Lattice gas on the Shastry–Sutherland lattice, with a hard core, V₄, V₅ and V₆

The infinite Shastry–Sutherland lattice has sites (1,−2), (−2,−1), (2,1), (−1,2), repeated with periods (6,0) and (0,6), with metric R² = x² + y². Each site has an occupation n = 0 or 1, and H = Σ V nᵢnⱼ, counting each pair once, with couplings labelled by symmetry class. No two particles may form a pair of class 1, 2 or 3.

class | R² | example | pairs per site
1 | 8 | (4,−1) to (2,1) | 1/2
2 | 10 | (2,1) to (−1,2) | 2
3 | 20 | (−2,−1) to (2,1) | 1
4 | 32 | (1,−2) to (5,2) | 1/2
5 | 34 | (1,−2) to (−4,1) | 2
6 | 36 | (−4,1) to (2,1) | 2

Bound the least energy per site E₀ at each density θ from 0 to close packing, for (V₄, V₅, V₆) = (−20, 19, 13), (−12, 11, 2), (8, 1, 2), (5, 2, 1), (5, 3, 4), (3, 2, 2) and (10, 3, 9).

With spatial averages θ = ⟨n⟩ and P = ⟨nᵢnⱼ⟩, the energy per site is E = (1/2)V₄P₄ + 2V₅P₅ + 2V₆P₆. An inequality that holds in every state of a small cluster can be averaged over all the cluster's symmetry images. That makes it a linear constraint on these moments in any configuration, periodic or not. Below, a, b, c, … are the values on a cluster's sites, in order, and brackets give the classes of their pairs. Coexisting domains of two structures attain the chord between their points (θ, E). Kanamori's method proves a chord to be E₀ by writing E minus the chord as a sum of nonnegative terms.

For (−20, 19, 13), E = −10P₄ + 38P₅ + 26P₆. A search of periodic cells suggests these structures, with moments (θ, P₄, P₅, P₆):
I: the empty lattice; (0, 0, 0, 0); E = 0
II: particles only where x − y ≡ 1, 2 mod 9 (12-site cell); (1/6, 1/6, 0, 0); E = −5/3
III: particles only at (4,−7), (−1,−4), (7,−2), (2,1), (−7,2), (−2,5), (8,7), (−5,10), with periods (18,0), (0,18) (36-site cell); (2/9, 2/9, 1/9, 0); E = 2
IV: particles only where x + y ≡ 1 mod 3 (4-site cell); (1/4, 0, 0, 1/4); E = 13/2

On the triangle a (1,−2), b (−1,2), c (5,2) [ab excluded; ac in class 4; bc in 6], the integer N = a+b−c has ⟨N⟩ = θ and ⟨N²⟩ = 3θ − 2P₄ − 2P₆, so N(N−1) ≥ 0 gives L₁ = θ − P₄ − P₆ ≥ 0.
Chord I–II is exact, as E + 10θ = 10L₁ + 38P₅ + 36P₆ ≥ 0.
On the 6-site cluster a (1,−2), b (−2,−1), c (−4,1), d (2,1), e (−1,2), f (1,4) [ab, ad, ae, bc, bd, be, ce, de, df, ef excluded; ac, bf, cf in 5; af, cd in 6], N = a+b+c+d+e+f has ⟨N⟩ = 6θ and ⟨N²⟩ = 6θ + 6P₅ + 4P₆, so (N−1)(N−2) ≥ 0 gives L₂ = 1 − 6θ + 3P₅ + 2P₆ ≥ 0.
Chord II–III is exact, as E − (66θ − 38/3) = 10L₁ + (38/3)L₂ + (32/3)P₆ ≥ 0.
On a (1,−2), b (−2,−1), c (2,1), d (−1,2), e (1,4) [ab, ac, ad, bc, bd, cd, ce, de excluded; be in 5; ae in 6], N = a+b+c+d+e has ⟨N⟩ = 5θ and ⟨N²⟩ = 5θ + 2P₅ + 2P₆, so (N−1)(N−2) ≥ 0 gives L₃ = 1 − 5θ + P₅ + P₆ ≥ 0.
Chord III–IV is exact, as E − (162θ − 34) = 10L₁ + 2L₂ + 32L₃ ≥ 0.
On (−4,1), (2,1), (1,4) [bc excluded; ac in 5; ab in 6], (b+c−a)(b+c−a−1) ≥ 0 gives L₄ = θ − P₅ − P₆ ≥ 0.
Also 1/4 − θ = (1/4)L₃ + (1/4)L₄, so IV is close-packed.

So at chemical potential μ the ground state has θ = 1/6 for −10 < μ < 66 and θ = 2/9 for 66 < μ < 162. A linear program at fixed θ also bounds E₀, starting from the range that the one-site moment leaves each term alone (Fréchet's inequalities). The table gives its bound at the θ of II, III and IV as larger clusters are admitted, and the worst gap there, relative to |E| = 13/2 of IV.

θ | 1/6 | 2/9 | 1/4 | gap
each term alone (Fréchet) | −5/3 | −20/9 | −5/2 | 138%
plus L on ≤ 3 sites | −5/3 | −20/9 | −5/2 | 138%
plus L on ≤ 5 sites | −5/3 | 16/9 | 13/2 | 3.4%
plus L on ≤ 6 sites | −5/3 | 2 | 13/2 | 0

For (−12, 11, 2), E = −6P₄ + 22P₅ + 4P₆. The candidates are:
I: θ = 0, E = 0
II: θ = 1/6, E = −1
IV: θ = 1/4, E = 1

Chord I–II is exact, as E + 6θ = 6L₁ + 22P₅ + 10P₆ ≥ 0.
Chord II–IV is exact, as E − (24θ − 5) = 6L₁ + 5L₂ + 7P₅ ≥ 0.
So θ = 1/6 for −6 < μ < 24.

For (8, 1, 2), E = 4P₄ + 2P₅ + 4P₆. The candidates are:
I: θ = 0, E = 0
V: particles only where 4x + y ≡ 0, 10 mod 15 (20-site cell); (3/20, 0, 0, 0); E = 0
VI: particles only where 4x + 3y ≡ 1, 17, 20, 28 mod 30 (20-site cell); (1/5, 0, 1/10, 0); E = 1/5
VII: particles only where y ≡ 4, 11 mod 12 (8-site cell); (1/4, 0, 1/8, 1/8); E = 3/4

Chord I–V is exact, as E = 4P₄ + 2P₅ + 4P₆ ≥ 0.
On a (5,−4), b (1,−2), c (7,−2), d (−2,−1), e (4,−1), f (2,1), g (−1,2), k (5,2), l (1,4), m (4,5), add these lines, whose means follow the arrows:
  −(d + m) − 3(b + e + f + g + k + l) → −20θ
  3bk → 3P₄
  3(eg + el) + 2(dl + gm) → 10P₅
  3(bl + gk) + ak + bc + de + em → 10P₆
  bm + dk − (ad + cm) → 0, in a further class 7, with R² = 58
Over 48 allowed states the least sum is −3, so L₅ = 3 − 20θ + 3P₄ + 10P₅ + 10P₆ ≥ 0.
Chord V–VI is exact, as E − (4θ − 3/5) = (1/5)L₅ + (17/5)P₄ + 2P₆ ≥ 0.
On (4,−1), (−1,2), (1,4) [bc excluded; ab, ac in 5], (b+c−a)(b+c−a−1) ≥ 0 gives L₆ = θ − 2P₅ ≥ 0.
On a (1,−2), b (4,−1), c (2,1), d (−1,2), e (5,2), f (1,4) [ab, ac, ad, bc, be, cd, ce, cf, df, ef excluded; ae in 4; bd, bf in 5; af, de in 6], N = a+b+c+d+e+f has ⟨N⟩ = 6θ and ⟨N²⟩ = 6θ + 2P₄ + 4P₅ + 4P₆, so (N−1)(N−2) ≥ 0 gives L₇ = 1 − 6θ + P₄ + 2P₅ + 2P₆ ≥ 0.
Chord VI–VII is exact, as E − (11θ − 2) = L₆ + 2L₇ + 2P₄ ≥ 0.
So θ = 3/20 for 0 < μ < 4 and θ = 1/5 for 4 < μ < 11. At θ = 1/4 the linear program's bound, with Fréchet's inequalities always kept, drops from 3/4 to 1/2 without L₆. No other single L matters there.

For (5, 2, 1), E = (5/2)P₄ + 4P₅ + 2P₆. The candidates are:
I: θ = 0, E = 0
V: θ = 3/20, E = 0
VIII: particles only where y ≡ 1, 8 mod 15 (20-site cell); (1/5, 0, 0, 1/10); E = 1/5
IV: θ = 1/4, E = 1/2

Chord I–V is exact, as E = (5/2)P₄ + 4P₅ + 2P₆ ≥ 0.
Chord V–VIII is exact, as E − (4θ − 3/5) = (1/5)L₅ + (19/10)P₄ + 2P₅ ≥ 0.
Chord VIII–IV is exact, as E − (6θ − 1) = L₂ + (5/2)P₄ + P₅ ≥ 0.
So θ = 3/20 for 0 < μ < 4 and θ = 1/5 for 4 < μ < 6.

For (5, 3, 4), E = (5/2)P₄ + 6P₅ + 8P₆. The candidates are:
I: θ = 0, E = 0
V: θ = 3/20, E = 0
VI: θ = 1/5, E = 3/5
IX: particles only at (2,−11), (−1,−4), (5,−4), (−8,−1), (10,−1), (2,1), (−13,2), (−5,4), (7,4), (13,4), (2,7), (−2,11), with periods (18,12), (−12,18) (52-site cell); (3/13, 1/13, 3/26, 1/26); E = 31/26
VII: θ = 1/4, E = 7/4

Chord I–V is exact, as E = (5/2)P₄ + 6P₅ + 8P₆ ≥ 0.
Chord V–VI is exact, as E − (12θ − 9/5) = (3/5)L₅ + (7/10)P₄ + 2P₆ ≥ 0.
On a (2,−5), b (−1,−4), c (5,−4), d (−5,−2), e (1,−2), f (7,−2), g (−2,−1), k (4,−1), l (2,1), m (8,1), o (−1,2), p (5,2), r (1,4), s (7,4), t (−2,5), u (4,5), v (5,8), add:
  −2(a + b + c + f + m + s) − 3(g + u) − 4(k + o + r) − 5(e + p) − 6l → −46θ
  2(ep + lt) + ag + mu → 6P₄
  2(cl + fl + gr + ou) + bk + bl + ks + ls → 12P₅
  2(al + de + er + lm + op + pv) + bc + bo + cp + ef + fs + gk + ku + rs → 20P₆
  ap + cg + em + fu − 2(dt + tv) → 0, in class 7
  br + os − (bf + cs) → 0, in a further class 8, with R² = 68
Over 656 allowed states the least sum is −8, so L₈ = 4 − 23θ + 3P₄ + 6P₅ + 10P₆ ≥ 0.
On a (2,−5), b (−1,−4), c (5,−4), d (−5,−2), e (1,−2), f (7,−2), g (−2,−1), k (4,−1), l (−4,1), m (2,1), o (8,1), p (−1,2), r (5,2), s (1,4), t (7,4), u (−2,5), v (4,5), w (2,7), β (5,8), add:
  −(l + w) − 2(a + b + c + f + o + t) − 3(g + v) − 4(k + p + s) − 5(e + r) − 6m → −48θ
  2(er + mu) + ag + ov → 6P₄
  2(cm + fm + gs + pv) + bk + bm + el + kt + ls + mt + pw + rw → 16P₅
  2(am + de + es + mo + pr + rβ) + bc + bp + cr + ef + ft + gk + kv + lm + mw + st → 22P₆
  ar + cg + eo + fv − 2(du + uβ) → 0, in class 7
  bs + pt − (bf + ct) → 0, in class 8
Over 1,033 allowed states the least sum is −8, so L₉ = 4 − 24θ + 3P₄ + 8P₅ + 11P₆ ≥ 0.
Chord VI–IX is not proved: E − ((77/4)θ − 405/124) = (5/31)L₂ + (85/124)L₇ + (43/124)L₈ + (8/31)L₉ ≥ 0 falls 1/62 short, at moments (7/31, 3/31, 3/31, 1/31) for which no structure was found.
Chord IX–VII is exact, as E − (29θ − 11/2) = 3L₃ + L₆ + (5/2)L₇ ≥ 0.
So θ = 3/20 for 0 < μ < 12. This leaves out the structures next to an unproved chord. At θ = 1/4 the linear program's bound drops from 7/4 to 25/16 without L₃ and 13/8 without L₆. No other single L matters there.

For (3, 2, 2), E = (3/2)P₄ + 4P₅ + 4P₆. The candidates are:
I: θ = 0, E = 0
V: θ = 3/20, E = 0
VIII: θ = 1/5, E = 2/5
X: particles only where 3x + 2y ≡ 1, 5, 10, 20, 25, 29 mod 42 (28-site cell); (3/14, 1/14, 1/14, 1/28); E = 15/28
IX: θ = 3/13, E = 19/26
IV: θ = 1/4, E = 1

Chord I–V is exact, as E = (3/2)P₄ + 4P₅ + 4P₆ ≥ 0.
Chord V–VIII is exact, as E − (8θ − 6/5) = (2/5)L₅ + (3/10)P₄ ≥ 0.
Chord VIII–X is exact, as E − ((19/2)θ − 3/2) = (1/4)L₅ + (3/4)L₇ ≥ 0.
Chord X–IX is not proved: E − ((71/6)θ − 187/93) = (26/93)L₂ + (5/31)L₃ + (40/31)L₇ + (13/186)L₈ ≥ 0 falls 1/93 short, at moments (7/31, 3/31, 3/31, 1/31) for which no structure was found.
Chord IX–IV is exact, as E − (14θ − 5/2) = L₃ + (3/2)L₇ ≥ 0.
So θ = 3/20 for 0 < μ < 8 and θ = 1/5 for 8 < μ < 19/2. This leaves out the structures next to an unproved chord. At θ = 1/4 the linear program's bound drops from 1 to 15/16 without L₃. No other single L matters there.

For (10, 3, 9), E = 5P₄ + 6P₅ + 18P₆. The candidates are:
I: θ = 0, E = 0
V: θ = 3/20, E = 0
VI: θ = 1/5, E = 3/5
IX: θ = 3/13, E = 23/13
VII: θ = 1/4, E = 3

Chord I–V is exact, as E = 5P₄ + 6P₅ + 18P₆ ≥ 0.
Chord V–VI is exact, as E − (12θ − 9/5) = (3/5)L₅ + (16/5)P₄ + 12P₆ ≥ 0.
On a (−2,−7), b (4,−7), c (−4,−5), d (2,−5), e (8,−5), f (−1,−4), g (5,−4), k (1,−2), l (7,−2), m (−2,−1), o (4,−1), p (10,−1), r (−4,1), s (2,1), t (8,1), u (−1,2), v (5,2), w (1,4), β (7,4), γ (−2,5), ζ (4,5), η (10,5), κ (2,7), ξ (8,7), add:
  −(b + p + r + κ) − 2(e + g + l + u + w + γ) − 4(d + k + m + t + v + ζ) − 10(o + s) → −60θ
  2(dm + eo + sγ + tζ) → 8P₄
  gs + ls + ou + ow − (bf + fr + pβ + βκ) → 0, in class 5
  3(ds + mo + oζ + st) + 2(bo + de + et + mγ + op + rs + sκ + γζ) + ab + cr + pη + κξ → 32P₆
  bs + or + oκ + ps − (ar + bc + pξ + ηκ) → 0, in class 8
  2(bp + rκ) − 2(gu + lw) → 0, in a further class 9, with R² = 72
Over 7,035 allowed states the least sum is −12, so L₁₀ = 3 − 15θ + 2P₄ + 8P₆ ≥ 0.
Chord VI–IX is exact, as E − (38θ − 7) = L₈ + L₁₀ ≥ 0.
Chord IX–VII is exact, as E − (64θ − 13) = 8L₃ + 6L₆ + 5L₇ ≥ 0.
So θ = 3/20 for 0 < μ < 12, θ = 1/5 for 12 < μ < 38 and θ = 3/13 for 38 < μ < 64. At θ = 1/4 the linear program's bound drops from 3 to 5/2 without L₃ and 21/8 without L₆. No other single L matters there.

The searches whose results were kept took 1 s.